Casimir bounds for a Heisenberg magnet on a graph of seven sites and eight bonds

Site i has spin sᵢ and spin vector Sᵢ (ħ = 1). Enclose the lowest eigenvalue E₀ of
  (a) H = S₁·S₂ + S₂·S₃ + S₂·S₄ + 4S₂·S₅ + S₂·S₆ + 4S₂·S₇ + S₄·S₅ + S₆·S₇, with all spins 1/2
  (b) H = 2S₁·S₂ + 2S₂·S₃ + 2S₂·S₄ − S₂·S₅ − S₂·S₆ + 2S₂·S₇ + 2S₄·S₅ + 2S₆·S₇, with all spins 1/2

Bounds are rounded outwards (lower ones down, upper ones up). Percentages come from the rounded numbers as printed.

(a) Giving each term its own lowest eigenvalue, E₀ ≥ −21/2. Larger blocks can do better, and the addition of angular momenta solves some of them.

If the spins of two groups of sites add up to p ≥ q, the scalar product of their spin vectors is at least −q(p + 1). Allowing stars (a site with some of its neighbours), write H as the sum of the left sides in
  2S₂·(S₅ + S₇) ≥ −2·(1/2)·2 = −2
  S₂·(S₁ + S₃ + S₄ + S₅ + S₆ + S₇) ≥ −(1/2)·4 = −2
  S₅·(S₂ + S₄) ≥ −(1/2)·2 = −1
  S₇·(S₂ + S₆) ≥ −1
The shared terms add up: 2 + 1 + 1 = 4 for S₂·S₅, S₂·S₇. So E₀ ≥ −6.

Over all pairs of a group with total spin S, Σ Sᵢ·Sⱼ = [S(S+1) − Σ sᵢ(sᵢ+1)]/2. Allowing fully connected groups, write H as the sum of the left sides in
  2S₂·(S₅ + S₇) ≥ −2
  S₂·(S₁ + S₃ + S₅ + S₇) ≥ −(1/2)·3 = −3/2
  S₂·S₄ + S₂·S₅ + S₄·S₅ ≥ (3/4 − 3·(3/4))/2 = −3/4
  S₂·S₆ + S₂·S₇ + S₆·S₇ ≥ −3/4
Here 2 + 1 + 1 = 4 for S₂·S₅, S₂·S₇. So E₀ ≥ −5.

For an upper bound, take 3a + 3b − c, where a = (1,4)(2,5)(6,7), b = (1,6)(2,7)(4,5), c = (1,2)(4,7)(5,6) are products of singlets (↑↓ − ↓↑)/√2, with the free spin up. Between two of them, Sᵢ·Sⱼ is −3/4 or 3/4 times the overlap if their bonds link i to j in an odd or even number of steps, and otherwise 0. So
  ⟨a|H|a⟩ = (3/4)(−4 − 1) = −15/4
  ⟨a|b⟩ = 1/4, ⟨a|H|b⟩ = (3/16)(−1 + 1 − 4 + 1 − 4 − 1 − 1) = −27/16
  ⟨a|c⟩ = −1/4, ⟨a|H|c⟩ = (−3/16)(−1 + 1 − 4 + 1 − 4 − 1 − 1) = 27/16
  ⟨b|H|b⟩ = (3/4)(−4 − 1) = −15/4
  ⟨b|c⟩ = −1/4, ⟨b|H|c⟩ = (−3/16)(−1 + 1 − 4 + 1 − 4 − 1 − 1) = 27/16
  ⟨c|H|c⟩ = (3/4)(−1) = −3/4
and ⟨H⟩ = [9·(−15/4) + 18·(−27/16) − 6·(27/16) + 9·(−15/4) − 6·(27/16) − 3/4]/[9 + 18·(1/4) − 6·(−1/4) + 9 − 6·(−1/4) + 1] = −951/212 ≤ −4.4858.

Hence −5 ≤ E₀ ≤ −4.4858, a gap of 11% of the trial energy's depth below the spectrum's mean (at 0). Numerically (uncertified) E₀ ≈ −4.6119, so the lower bound has 75% of the slack.

(b) Term by term, E₀ ≥ −19/2.

Allowing stars, write H as the sum of the left sides in
  −S₂·S₅ ≥ −1/4
  −S₂·S₆ ≥ −1/4
  2S₄·S₅ ≥ −2·(1/2)·(3/2) = −3/2
  2S₆·S₇ ≥ −3/2
  2S₂·(S₁ + S₃ + S₄ + S₇) ≥ −2·(1/2)·3 = −3
So E₀ ≥ −13/2 = −6.5. Allowing fully connected groups gains nothing.

For an upper bound, take −3a + 3b + 2c − 2d, where a = (1,2)(4,5)(6,7), b = (2,3)(4,5)(6,7), c = (1,5)(2,4)(6,7), d = (1,6)(2,7)(4,5). So
  ⟨a|H|a⟩ = (3/4)(−2 − 2 − 2) = −9/2
  ⟨a|b⟩ = −1/2, ⟨a|H|b⟩ = (−3/8)(−2 − 2 − 2 − 2) = 3
  ⟨a|c⟩ = −1/2, ⟨a|H|c⟩ = (−3/8)(−2 − 2 − 1 − 2 − 2) = 27/8
  ⟨a|d⟩ = 1/2, ⟨a|H|d⟩ = (3/8)(−2 − 1 − 2 − 2 − 2) = −27/8
  ⟨b|H|b⟩ = (3/4)(−2 − 2 − 2) = −9/2
  ⟨b|c⟩ = 1/4, ⟨b|H|c⟩ = (3/16)(−2 − 2 − 2 − 1 − 2 − 2) = −33/16
  ⟨b|d⟩ = −1/4, ⟨b|H|d⟩ = (−3/16)(−2 − 2 − 1 − 2 − 2 − 2) = 33/16
  ⟨c|H|c⟩ = (3/4)(−2 − 2) = −3
  ⟨c|d⟩ = −1/4, ⟨c|H|d⟩ = (−3/16)(−2 − 2 − 1 − 1 − 2 − 2 − 2) = 9/4
  ⟨d|H|d⟩ = (3/4)(−2 − 2) = −3
and ⟨H⟩ = [9·(−9/2) − 18·3 − 12·(27/8) + 12·(−27/8) + 9·(−9/2) + 12·(−33/16) − 12·(33/16) + 4·(−3) − 8·(9/4) + 4·(−3)]/[9 − 18·(−1/2) − 12·(−1/2) + 12·(1/2) + 9 + 12·(1/4) − 12·(−1/4) + 4 − 8·(−1/4) + 4] = −123/22 ≤ −5.5909.

Hence −6.5 ≤ E₀ ≤ −5.5909, a gap of 16% of the trial energy's depth below the spectrum's mean (at 0). Numerically E₀ ≈ −5.7676, so the lower bound has 81% of the slack.